An electron in an island with two mirror planes and 13 facets

In nm, the crystal is cut out by z ≥ 0, x ≤ 4, y ≤ 5, x + y ≤ 7, x + z ≤ 5 and y + 2z ≤ 9, with their images under sign changes of x and y. Bound the lowest eigenvalue λ of the continuum −∇² with hard walls, and the confinement energy 38.1λ/m meV for an effective mass of m = 0.2 electron masses.

Bounds are rounded outwards (lower ones down, upper ones up). Gaps, percentages and energies in meV come from the printed bounds.

facet | copies | corners | area | distance from (0, 0, 2) | copies×area/distance
z = 0 | 1 | (−4, −3, 0), (−2, −5, 0), (2, −5, 0), (4, −3, 0), (4, 3, 0), (2, 5, 0), (−2, 5, 0), (−4, 3, 0) | 72 | 2 | 36
x = 4 | 2 | (4, −3, 0), (4, 3, 0), (4, 3, 1), (4, −3, 1) | 6 | 4 | 3
y = 5 | 2 | (−2, 5, 0), (−2, 5, 2), (2, 5, 2), (2, 5, 0) | 8 | 5 | 16/5
x + y = 7 | 4 | (4, 3, 1), (4, 3, 0), (2, 5, 0), (2, 5, 2), (8/3, 13/3, 7/3) | 11√2/3 | 7√2/2 | 88/21
x + z = 5 | 2 | (4, −3, 1), (4, 3, 1), (8/3, 13/3, 7/3), (1/2, 0, 9/2), (8/3, −13/3, 7/3) | 115√2/6 | 3√2/2 | 230/9
y + 2z = 9 | 2 | (−1/2, 0, 9/2), (1/2, 0, 9/2), (8/3, 13/3, 7/3), (2, 5, 2), (−2, 5, 2), (−8/3, 13/3, 7/3) | 101√5/12 | √5 | 101/6

The volume is 48 + 16 + 80/3 + 308/9 + 115/3 + 505/18 = 3443/18, and a ball of that volume has a lower level (Faber–Krahn), so λ ≥ 0.7725. A trial state that is constant on scaled copies of the surface gives λ ≤ π²Σ(area/distance)/(3×volume) ≈ π²×88.779/(3×191.28), at most 1.527.

The section at height z has the area S = 72 for 0 ≤ z ≤ 1, 82 − 8z − 2z² for 1 ≤ z ≤ 2, 82 + 8z − 10z² for 2 ≤ z ≤ 7/3 and 180 − 76z + 8z² for 7/3 ≤ z ≤ 9/2. By Faber–Krahn in the plane it costs at least V = (2.4048255…)²π/S, so the lowest level of −f″ + Vf is a lower bound. With each slab's least V, integrate −f″ + Vf = 0.944f downwards from f(9/2) = 0:

down to z | largest S | V ≥ | −f′/f
4.25 | 1.500 | 12.1 | 4.89
4 | 4.000 | 4.54 | 2.68
3.75 | 7.500 | 2.42 | 1.84
3.5 | 12.00 | 1.51 | 1.36
3.25 | 17.50 | 1.03 | 1.03
3 | 24.00 | 0.757 | 0.782
2.75 | 31.50 | 0.576 | 0.576
2.5 | 40.00 | 0.454 | 0.395
2.25 | 49.38 | 0.367 | 0.226
2 | 58.00 | 0.313 | 0.063
1.75 | 61.88 | 0.293 | −0.101
1.5 | 65.50 | 0.277 | −0.277
1.25 | 68.88 | 0.263 | −0.483
1 | 72.00 | 0.252 | −0.751
0.75 | 72.00 | 0.252 | −1.14
0.5 | 72.00 | 0.252 | −1.86
0.25 | 72.00 | 0.252 | −3.85
0 | 72.00 | 0.252 | −180

With no node, λ ≥ 0.944. Among states even under x → −x and y → −y, Liu's Crouzeix–Raviart bound (10531 faces) puts the first two levels above 1.08 and 1.85. Given the second, Lehmann–Goerisch turns each Ritz upper bound into a lower one, here with polynomials on 92 tetrahedra:

degree | functions | lower | upper | gap/upper | time
2 | 111 | 1.14 | 1.26 | 9.5% | 20 ms
3 | 386 | 1.2135 | 1.2172 | 0.30% | 50 ms
4 | 930 | 1.21557 | 1.21616 | 0.049% | 0.1 s
6 | 3193 | 1.215932 | 1.216008 | 0.0062% | 0.7 s

With 1.215932 ≤ λ ≤ 1.216008, the energy is 231.635 to 231.650 meV, of which Faber–Krahn proves 64% and the slices 78%. The lowest level that is odd under x → −x lies in [2.1236, 2.1264], by the same method, so it is 172.89 to 173.45 meV higher. The lowest level that is odd under y → −y lies in [1.69856, 1.69955], by the same method, so it is 91.92 to 92.13 meV higher.